Ising model on the simple cubic lattice, with J₁, J₂, J₃, J₄ and J₆

The infinite simple cubic lattice consists of the integer points (x, y, z), with metric R² = x² + y² + z². Each site has a spin σ = ±1, and H = Σ J σᵢσⱼ, counting each pair once, with couplings labelled by symmetry class.

class | R² | example | pairs per site
1 | 1 | (0,0,0) to (1,0,0) | 3
2 | 2 | (0,0,0) to (1,1,0) | 6
3 | 3 | (0,0,0) to (1,1,1) | 4
4 | 4 | (0,0,0) to (2,0,0) | 3
6 | 6 | (0,0,0) to (2,1,1) | 12

Bound the ground-state energy per site, E₀, for (J₁, J₂, J₃, J₄, J₆) = (−3, −1, 1, −1, 1), (3, 2, −2, 1, 1), (4, −2, 1, 1, −1) and (10, 8, 3, 3, −2).

With spatial averages C = ⟨σᵢσⱼ⟩, the energy per site is E = 3J₁C₁ + 6J₂C₂ + 4J₃C₃ + 3J₄C₄ + 12J₆C₆. An inequality that holds in every state of a small cluster can be averaged over all the cluster's symmetry images. That makes it a linear constraint on these moments in any configuration, periodic or not. Below, a, b, c, … are the values on a cluster's sites, in order, and brackets give the classes of their pairs. Each step adds a constraint that the last optimum violates, and minimizes E again. The steps were picked from a wider search, with the final certificate known.

For (−3, −1, 1, −1, 1), E = −9C₁ − 6C₂ + 4C₃ − 3C₄ + 12C₆. Term by term, E ≥ −34 at the moments (C₁, C₂, C₃, C₄, C₆) = (1, 1, −1, 1, −1).
On the right triangle a (0,0,0), b (1,1,0), c (0,0,1) [ac in class 1; ab in 2; bc in 3], ⟨(b+c−a)²⟩ = 3 − 2C₁ − 2C₂ + 2C₃ ≥ 1, as the sum is odd, so L₁ = 1 − C₁ − C₂ + C₃ ≥ 0. It was −2 at the last optimum; now linear programming gives E ≥ −26 at (1, 1, 1, 1, −1).
On the equilateral triangle a (1,2,0), b (0,0,1), c (2,1,2) [all pairs in class 6], (a+b+c)² ≥ 1 gives L₂ = 1 + 3C₆ ≥ 0. It was −2; now E ≥ −18 at (1, 1, 1, 1, −1/3).
On (0,0,0), (2,0,0), (0,1,1) [ac in 2; ab in 4; bc in 6], (b+c−a)² ≥ 1 gives L₃ = 1 − C₂ − C₄ + C₆ ≥ 0. It was −4/3; now E ≥ −46/3 at (1, −1/3, −1/3, 1, −1/3).
On (0,0,0), (1,0,0), (0,1,0) [ab, ac in 1; bc in 2], (b+c−a)² ≥ 1 gives L₄ = 1 − 2C₁ + C₂ ≥ 0. It was −4/3; now E ≥ −14 at (1, 1, 1, −1/3, −1/3).
On (1,0,0), (2,1,0), (0,0,1) [ab, ac in 2; bc in 6], (b+c−a)² ≥ 1 gives L₅ = 1 − 2C₂ + C₆ ≥ 0. It was −4/3; now E ≥ −13 at (2/3, 1/3, 0, 1/3, −1/3).
The certificate is E + 13 = 4L₁ + (11/4)L₂ + 3L₃ + (5/2)L₄ + (3/4)L₅, in which no term is negative. From above, a search of periodic cells suggests σ = −1 only where z ≡ 0, 1 mod 4 (4-site cell). Per cell 2 of 12, 8 of 24, 8 of 16, 4 of 12 and 32 of 48 pairs are antiparallel, which matches the optimum, so E₀ = −13.
Relative to the ordering energy (a uniformly random configuration’s energy minus this one’s), 13, the gap went 162%, 100%, 38%, 18%, 7.7%, 0, and dropping one constraint reopens it to 31% (L₁), 42% (L₂), 15% (L₃), 18% (L₄) or 7.7% (L₅). For general couplings the multipliers are 4J₃ on L₁, (J₁ + 4J₂ + 4J₃ + 2J₄ + 16J₆)/4 on L₂, −3J₄ on L₃, (−3J₁ − 4J₃)/2 on L₄ and (6J₄ − 3J₁ − 12J₂ − 12J₃)/4 on L₅. Varying J₂ alone, the proof holds for −15/4 ≤ J₂ ≤ −3/4. Below −15/4 the structure is beaten by σ = +1 everywhere, with moments (1, 1, 1, 1, 1). Above −3/4 it is beaten by σ = −1 only where z ≡ 0 mod 2 (2-site cell), with moments (1/3, −1/3, −1, 1, −1/3).

For (3, 2, −2, 1, 1), E = 9C₁ + 12C₂ − 8C₃ + 3C₄ + 12C₆. With L₁ to L₅, E ≥ −36 at (−1, −1, 1, −1, −1/3).
On the sites of L₄, (a+b+c)² ≥ 1 gives L₆ = 1 + 2C₁ + C₂ ≥ 0. It was −2; now E ≥ −27 at (0, −1, 1, −1, −1/3).
On (0,0,0), (2,0,0), (1,1,1) [ac, bc in 3; ab in 4], (a+b−c)² ≥ 1 gives L₇ = 1 − 2C₃ + C₄ ≥ 0. It was −2; now E ≥ −21 at (0, −1, 1, 1, −1/3).
On (1,0,0), (0,1,0), (0,0,1) [all pairs in class 2], (a+b+c)² ≥ 1 gives L₈ = 1 + 3C₂ ≥ 0. It was −2; now E ≥ −16 at (−1/3, −1/3, 1, 1, −1/3).
The certificate is E + 16 = 4L₂ + (9/2)L₆ + 3L₇ + (5/2)L₈ + 2(1 − C₃). Take σ = −1 only where y + z ≡ 0 mod 2 (2-site cell). Per cell 4 of 6, 8 of 12, 0 of 8, 0 of 6 and 16 of 24 pairs are antiparallel, which matches the optimum, so E₀ = −16.
Relative to the ordering energy, 16, the gap went 125%, 69%, 31%, 0, and dropping one constraint reopens it to 46% (L₂), 38% (L₆), 38% (L₇) or 31% (L₈). The simpler choice of σ = +1 everywhere has moments (1, 1, 1, 1, 1), so the certificate's nonzero terms are L₂ = 4, L₆ = 4 and L₈ = 4, and it lies 4·4 + (9/2)·4 + (5/2)·4 = 44 above the lower bound.

For (4, −2, 1, 1, −1), E = 12C₁ − 12C₂ + 4C₃ + 3C₄ − 12C₆. With L₁ to L₈, E ≥ −43 at (−1, 1, −1, −1, 1).
On the sites of L₇, (a+b+c)² ≥ 1 gives L₉ = 1 + 2C₃ + C₄ ≥ 0. It was −2; now E ≥ −39 at (−1, 1, 0, −1, 1).
On the sites of L₁, (a−b+c)² ≥ 1 gives L₁₀ = 1 + C₁ − C₂ − C₃ ≥ 0. It was −1; now E ≥ −37 at (−1, 1, −1, 1, 1).
The certificate is E + 37 = 3L₉ + 2L₁₀ + 10(1 + C₁) + 10(1 − C₂) + 12(1 − C₆). Take σ = −1 only where x + y + z ≡ 0 mod 2 (2-site cell, rock-salt order). Per cell 6 of 6, 0 of 12, 8 of 8, 0 of 6 and 0 of 24 pairs are antiparallel, which matches the optimum, so E₀ = −37.
Relative to the ordering energy, 37, the gap went 16%, 5.4%, 0, and dropping one constraint reopens it to 16% (L₉) or 5.4% (L₁₀). For general couplings the multipliers are 3J₄ on L₉, 6J₄ − 4J₃ on L₁₀, 3J₁ + 4J₃ − 6J₄ on (1 + C₁), 4J₃ − 6J₂ − 6J₄ on (1 − C₂) and −12J₆ on (1 − C₆). Varying J₆ alone, the proof holds for J₆ ≤ 0.

For (10, 8, 3, 3, −2), E = 30C₁ + 48C₂ + 12C₃ + 9C₄ − 24C₆. With L₁ to L₁₀, E ≥ −59 at (−1/3, −1/3, 0, −1, 1).
On (2,1,0), (1,2,0), (0,0,1) [ab in 2; ac, bc in 6], (a+b−c)² ≥ 1 gives L₁₁ = 1 + C₂ − 2C₆ ≥ 0. It was −4/3; now E ≥ −43 at (−1/3, −1/3, 0, −1, 1/3).
On (0,0,0), (1,0,0), (2,0,0) [ab, bc in 1; ac in 4], (a+b+c)² ≥ 1 gives L₁₂ = 1 + 2C₁ + C₄ ≥ 0. It was −2/3; now E ≥ −41 at (−1/3, −1/3, −1/3, −1/3, 1/3).
On the centred octahedron a (0,0,−1), b (0,−1,0), c (−1,0,0), d (0,0,0), e (1,0,0), f (0,1,0), g (0,0,1) [ad, bd, cd, de, df, dg in 1; ab, ac, ae, af, bc, be, bg, cf, cg, ef, eg, fg in 2; ag, bf, ce in 4], ⟨(a+b+c+d+e+f+g)²⟩ = 7 + 12C₁ + 24C₂ + 6C₄ ≥ 1, so L₁₃ = 1 + 2C₁ + 4C₂ + C₄ ≥ 0. It was −4/3; now E ≥ −37 at (−1/3, −1/3, −1, 1, 1/3).
On a (0,−1,−1), b (1,−1,−1), c (0,0,−1), d (1,0,−1), e (0,−1,0), f (1,−1,0), g (−1,0,0), k (0,0,0), l (1,0,0), m (2,0,0), o (0,1,0), p (1,1,0), r (0,0,1), s (1,0,1), t (0,1,1), u (1,1,1), add these lines, whose means follow the arrows:
  6(cd + ef + op + rs) + 4(ab + tu) + 2(ck + dl + ek + fl + kl + ko + kr + lp + ls) + gk + lm → 52C₁
  6(ce + df + or + ps) + 3(cg + dm + eg + fm + go + gr + mp + ms) + 2(cl + co + dk + dp + el + er + fk + fs + kp + ks + lo + lr) → 72C₂
  6(cf + de + os + pr) + 2(cp + do + es + fr) − 2(ag + bm + gt + mu) → 24C₃
  2(cr + ds + eo + fp) + gl + km → 10C₄
  −2(am + bg + gu + mt) − 4(ap + as + bo + br + cu + dt + eu + ft) → −40C₆
  3(cm + dg + em + fg + gp + gs + mo + mr) + 2(cs + dr + ep + fo) − 4(ao + ar + bp + bs + ct + du + et + fu) → 0, in a further class 5, with R² = 5
Over 2¹⁶ states the least sum is −34, so L₁₄ = 17 + 26C₁ + 36C₂ + 12C₃ + 5C₄ − 20C₆ ≥ 0. It was −52/3; now E ≥ −159/7 at (−1/14, 0, −1/14, −6/7, 1/2).
On a (1,0,−1), b (0,1,−1), c (2,1,−1), d (1,2,−1), e (1,−1,0), f (0,0,0), g (2,0,0), k (−1,1,0), l (1,1,0), m (0,2,0), o (2,2,0), p (1,0,1), r (0,1,1), s (2,1,1), t (1,2,1), add:
  2lo + ae + ag + bk + bm + cd + cl + co + dl + do + ef + eg + ep + fk + gl + gp + km + kr + lm + ls + lt + mr + os + ot + st − (ab + pr) → 24C₂
  ad + ap + bc + br + cs + dt + fg + fm + go + mo + pt + rs → 12C₄
  −(ak + am + as + be + bg + bt + ce + cf + cp + df + dk + dr + er + es + fs + ft + gr + kp + kt + mp) − 2(ar + bp) → −24C₆
Over 2¹⁵ states the least sum is −12, so L₁₅ = 1 + 2C₂ + C₄ − 2C₆ ≥ 0. It was −6/7; now E ≥ −21 at (−1/2, 0, 1/2, 0, 1/2).
The certificate is E + 21 = 2L₁₃ + L₁₄ + 2L₁₅. Take σ = −1 only where 2y + z ≡ 0, 1 mod 4 (4-site cell). Per cell 6 of 12, 16 of 24, 8 of 16, 4 of 12 and 16 of 48 pairs are antiparallel, and the moments are (0, −1/3, 0, 1/3, 1/3), so E₀ = −21.
Relative to the ordering energy, 21, the gap went 181%, 105%, 95%, 76%, 8.2%, 0, and dropping one constraint reopens it to 13% (L₁₃), 76% (L₁₄) or 8.2% (L₁₅). The simpler choice of σ = −1 only where x + y + z ≡ 0 mod 2 (2-site cell, rock-salt order) has moments (−1, 1, −1, 1, 1), so the certificate's nonzero terms are L₁₃ = 4 and L₁₅ = 2, and it lies 2·4 + 2·2 = 12 above the lower bound.

The searches whose results were kept took 2 s.